A one-dimensional cluster ABCD with contact forces

The real line holds one particle A of mass 1, one particle B of mass 1, one particle C of mass 9 and one particle D of mass 1. H = Σpᵢ²/2mᵢ + Σgᵢⱼδ(xᵢ − xⱼ) over six pairs (ħ = 1), where g(AB) = −3, g(AC) = −4, g(AD) = −1, g(BC) = 1, g(BD) = −3 and g(CD) = −1. Is ABCD stable, and where is the bottom E of its spectrum?

Decimal bounds, including those on the margin of stability, are rounded outwards (lower ones down, upper ones up). Percentages come from the printed bounds.

A pair of reduced mass μ has the cusp exp(−κ|x|), with κ = −μg: κ(AB) = 3 × 1/2 = 3/2, κ(AC) = 4 × 9/10 = 18/5, κ(AD) = 1 × 1/2 = 1/2, κ(BC) = −1 × 9/10 = −9/10, κ(BD) = 3 × 1/2 = 3/2 and κ(CD) = 1 × 9/10 = 9/10. So AB is bound at −½ × 3/2 × 3 = −9/4, AC is bound at −½ × 18/5 × 4 = −36/5, AD is bound at −½ × 1/2 × 1 = −1/4, BD is bound at −½ × 3/2 × 3 = −9/4 and CD is bound at −½ × 9/10 × 1 = −9/20.

Hall–Post: the internal kinetic energy is the sum of the pairs' relative ones with weights (mᵢ + mⱼ)/12, and each weight divides that pair's energy. Dropping the BC repulsion leaves E ≥ −(9/4)/(1/6) − (36/5)/(5/6) − (1/4)/(1/6) − (9/4)/(1/6) − (9/20)/(5/6) = −942/25 = −37.6800.

Barta: E is at least the least Hψ/ψ of any positive ψ. The product ψ of the six cusps cancels every δ, and decays in each gap at the rate a = Σκ of the pairs spanning it. With vᵢ = −∂ᵢ ln ψ/mᵢ, the twelve orderings up to reflection have
ordering | a | v | Hψ/ψ = −Σ½mv² | probability, rounded to sum to 1
ABCD | 28/5, 47/10, 29/10 | −28/5, 9/10, 1/5, 29/10 | −2047/100 | 0.0401
ABDC | 28/5, 47/10, 18/5 | −28/5, 9/10, 11/10, 2/5 | −1741/100 | 0.0323
ACBD | 28/5, 2, 29/10 | −28/5, 2/5, −9/10, 29/10 | −2101/100 | 0.0942
ACDB | 28/5, 2, 21/10 | −28/5, 2/5, −1/10, 21/10 | −1861/100 | 0.1302
ADBC | 28/5, 15/2, 18/5 | −28/5, −19/10, 39/10, 2/5 | −2581/100 | 0.0202
ADCB | 28/5, 15/2, 21/10 | −28/5, −19/10, 3/5, 21/10 | −2131/100 | 0.0347
BACD | 21/10, 47/10, 29/10 | −21/10, −13/5, 1/5, 29/10 | −997/100 | 0.1069
BADC | 21/10, 47/10, 18/5 | −21/10, −13/5, 11/10, 2/5 | −691/100 | 0.0862
BCAD | 21/10, 15/2, 29/10 | −21/10, −3/5, 23/5, 29/10 | −1861/100 | 0.0670
BDAC | 21/10, 2, 18/5 | −21/10, 1/10, −8/5, 2/5 | −421/100 | 0.2025
CABD | 18/5, 2, 29/10 | −2/5, 8/5, −9/10, 29/10 | −661/100 | 0.1466
CBAD | 18/5, 15/2, 29/10 | −2/5, −39/10, 23/5, 29/10 | −2311/100 | 0.0391
The least value, in ADBC, proves E ≥ −2581/100 = −25.8100. The probabilities go as 1/Πa, and averaging with their unrounded values gives E ≤ −12.6810.

The v need not be a gradient. Squaring ∂ᵢ + mᵢvᵢ proves E ≥ −max Σ½mv² whenever the separation speeds of two neighbours, before and after their exchange, add up to at least −2g: 6 for AB, 8 for AC, 2 for AD, −2 for BC, 6 for BD and 2 for CD. The optimum rounds to this, with v reversed and negated in mirror images.
ordering | v | Σ½mv²
ABCD | −4.61, 1.17, 0.1, 2.59 | 14.70955
ABDC | −5.09, −0.49, 1, 0.51 | 14.74455
ACBD | −4.62, 0.29, −0.64, 2.63 | 14.7139
ACDB | −4.57, 0.17, 0.16, 2.89 | 14.76135
ADBC | −4.09, −1.23, 3.28, 0.23 | 14.73775
ADCB | −4.72, −1.49, 0.52, 1.57 | 14.6985
BACD | −3.27, −3.05, 0.39, 2.84 | 14.71495
BADC | −4.14, −2.74, 1.09, 0.64 | 14.76085
BCAD | −1.74, −0.56, 4, 2.77 | 14.76145
BDAC | −4.14, −0.63, −2.46, 0.8 | 14.67405
CABD | −0.86, 2.23, 1.48, 3.97 | 14.7903
CBAD | −0.26, −3.44, 3.31, 2.45 | 14.7003
In ACBD, for instance, AC has 4.91 + 3.09 = 8 with CABD, CB has −0.93 − 1.07 = −2 with ABCD and BD has 3.27 + 2.73 = 6 with ACDB. Hence E ≥ −14.7903.

For an upper bound, let the rate in a gap depend freely on the two groups that it separates: a = 5 for A–BCD, 2.8 for B–ACD, 5.1 for C–ABD, 3 for D–ABC, 5.5 for AB–CD, 3.1 for AC–BD and 7.1 for AD–BC.
ordering | probability, rounded to sum to 1 | v | Σ½mv² | contacts Σga
ABCD | 0.0661 | −5, −0.5, 5/18, 3 | 17.47 | −15 + 5.5 − 3 = −12.5
ABDC | 0.0389 | −5, −0.5, 0.4, 17/30 | 14.15 | −15 − 16.5 − 5.1 = −36.6
ACBD | 0.1173 | −5, 19/90, 0.1, 3 | 17.21 | −20 + 3.1 − 9 = −25.9
ACDB | 0.1256 | −5, 19/90, 0.3, 2.8 | 16.67 | −20 − 3.1 − 8.4 = −31.5
ADBC | 0.0301 | −5, −2.1, 2, 17/30 | 18.15 | −5 − 21.3 + 5.1 = −21.2
ADCB | 0.0548 | −5, −2.1, 43/90, 2.8 | 19.65 | −5 − 7.1 + 2.8 = −9.3
BACD | 0.1180 | −2.8, −2.7, 5/18, 3 | 12.41 | −8.4 − 22 − 3 = −33.4
BADC | 0.0694 | −2.8, −2.7, 0.4, 17/30 | 9.090 | −8.4 − 5.5 − 5.1 = −19
BCAD | 0.0914 | −2.8, −43/90, 4.1, 3 | 17.85 | 2.8 − 28.4 − 3 = −28.6
BDAC | 0.1232 | −2.8, −0.3, −2, 17/30 | 7.410 | −8.4 − 3.1 − 20.4 = −31.9
CABD | 0.1150 | −17/30, 2, 0.1, 3 | 7.950 | −20.4 − 9.3 − 9 = −38.7
CBAD | 0.0502 | −17/30, −2, 4.1, 3 | 16.35 | 5.1 − 21.3 − 3 = −19.2
The unrounded entries give E ≤ −13.7931, and sums of 3, 8 and 24 such functions give −13.9622, −14.0591 and −14.1100 (0.66 s).

Against E ≤ −14.1100, relative gaps are 167% for Hall–Post, 83% for Barta and 4.4% for the unrounded v, whose bound is −14.7307 (40 ms). Dropping the BC repulsion lowers that to −16.164. Uncertified, the optimum's multipliers (and the trial state) give probability 0.125 (0.128) to ACDB, 0.111 (0.125) to BACD and 0.137 (0.120) to ACBD, the trial state's three likeliest orderings, while ⟨δ⟩ is 2.07 (1.87) for AB, 3.81 (3.75) for AC, 1.71 (1.64) for AD, 1.10 (1.45) for BC, 1.87 (1.85) for BD and 1.80 (1.84) for CD.

The same bound on the fragments gives thresholds of at least −9.5841 for D + ABC, −189/20 for AC + BD, at least −8.6610 for B + ACD, at least −5.8196 for C + ABD, −27/10 for AB + CD, at least −2.6382 for A + BCD and −1/4 for AD + BC. So ABCD is stable, by at least 4.5259, or about 32% of |E|.